Building a superpotential for the Gaussian-screened Coulomb potential in two dimensions, one function at a time

In the continuum in two dimensions, H = −½∇² + V(r) in atomic units, with V(r) = −e^(−0.25r²)/r. Bound the lowest level E with m = 0 by factorizing H. Errors are relative to the binding energy.

Bounds are rounded outwards (lower ones down, upper ones up). Errors come from the printed numbers, unless stated otherwise.

For m = 0 and any φ(r), let A = d/dr − 1/(2r) + φ. On reduced radial functions H = ½A†A + L, where L = V + ½(φ′ + φ/r − φ²), so E ≥ inf L (Barta), as A†A ≥ 0. If the solution of Au = 0 has a finite norm and energy, it gives the upper bound ⟨L⟩. Maximizing inf L is a convex problem. Of 27 candidate terms, each step adds the one that does best and can be rounded and proved in interval arithmetic, with near ties going to the shorter formula. A few of the others, picked by rank, are compared with it, using unrounded and uncertified optima. The tables give each step's bounds, L at a few radii, and the time to round and prove the lower bound. Errors are measured from the middle of the node count's interval.

1. Alone, a constant leaves an error of 6.0%. Using 1/(2 + r) instead would make it 4.5 times as large, and using e^(−0.5r) instead would make it 4.9 times as large. With φ = 2, L = 1/r − 2 − e^(−0.25r²)/r ≥ −2, tightest at r = 0 and ∞. Here u = √r exp(−2r).
2. Adding 1/(2 + r) removes 41% of the error. That gain would be 98% as large with e^(−0.5r), under 1% with r/(4 + r²) and under 1% with 1/r. With φ = 1.97 + 0.1/(2 + r), L = 0.985/r − 1.94045 + 0.05/(r(2 + r)) − 0.197/(2 + r) − 0.055/(2 + r)² − e^(−0.25r²)/r ≥ −1.954, tightest at r ≈ 0.18. Here u = √r (2 + r)^(−0.1) exp(−1.97r).
3. Adding r/(4 + r²) removes 97% of the error. That gain would be 99% as large with r e^(−0.25r²), 68% with r/√(0.25 + r²) and under 1% with 1/√r. With φ = 1.92 + 0.164/(2 + r) + 0.561r/(4 + r²), L = 0.96/r − 1.8432 + 0.082/(r(2 + r)) − 0.31488/(2 + r) + 0.561/(4 + r²) − 1.07712r/(4 + r²) − 0.095448/(2 + r)² − 0.092004r/((2 + r)(4 + r²)) − 0.7183605r²/(4 + r²)² − e^(−0.25r²)/r ≥ −1.8887, tightest at r ≈ 0.15 and 0.92.
4. Adding r/√(0.04 + r²) removes 67% of the error. That gain would be 98% as large with e^(−5r). With φ = 1.919 + 0.1621/(2 + r) + 0.548r/(4 + r²) + 0.00284r/√(0.04 + r²), φ′ = −0.1621/(2 + r)² − 0.548(2 + r)(r − 2)/(4 + r²)² + 0.0142/(1 + 25r²)^(3/2) and L ≥ −1.88734, tightest at r ≈ 0.20 and 0.80.

A validated node count gives −1.88668064 < E < −1.88668062.
step | lower | error | upper | error | L(0.03) | L(0.17) | L(0.41) | L(0.81) | L(2) | time
1 | −2 | 6.0% | −1.8852 | 0.078% | −1.99 | −1.96 | −1.90 | −1.81 | −1.68 | 3 ms
2 | −1.954 | 3.6% | −1.8855 | 0.063% | −1.722 | −1.953 | −1.917 | −1.827 | −1.678 | 20 ms
3 | −1.8887 | 0.11% | −1.88667981 | 0.000043% | −1.8691 | −1.8885 | −1.8866 | −1.8883 | −1.8714 | 50 ms
4 | −1.88734 | 0.035% | −1.8866791 | 0.000081% | −1.88724 | −1.88730 | −1.88680 | −1.88733 | −1.8678 | 0.1 s

Refitting without one term multiplies the final unrounded error by 14 (a constant), 100 (1/(2 + r)), 69 (r/(4 + r²)) and 2.9 (r/√(0.04 + r²)). At step 3 the dual optimum (uncertified), the lowest-energy distribution that these terms can't rule out, puts probabilities 0.566, 0.419 and 0.015 at r ≈ 0.156, 0.900 and 5.78. Its ⟨r⟩ ≈ 0.552 and ⟨V⟩ ≈ −3.99 compare with the true 0.484 and −3.98.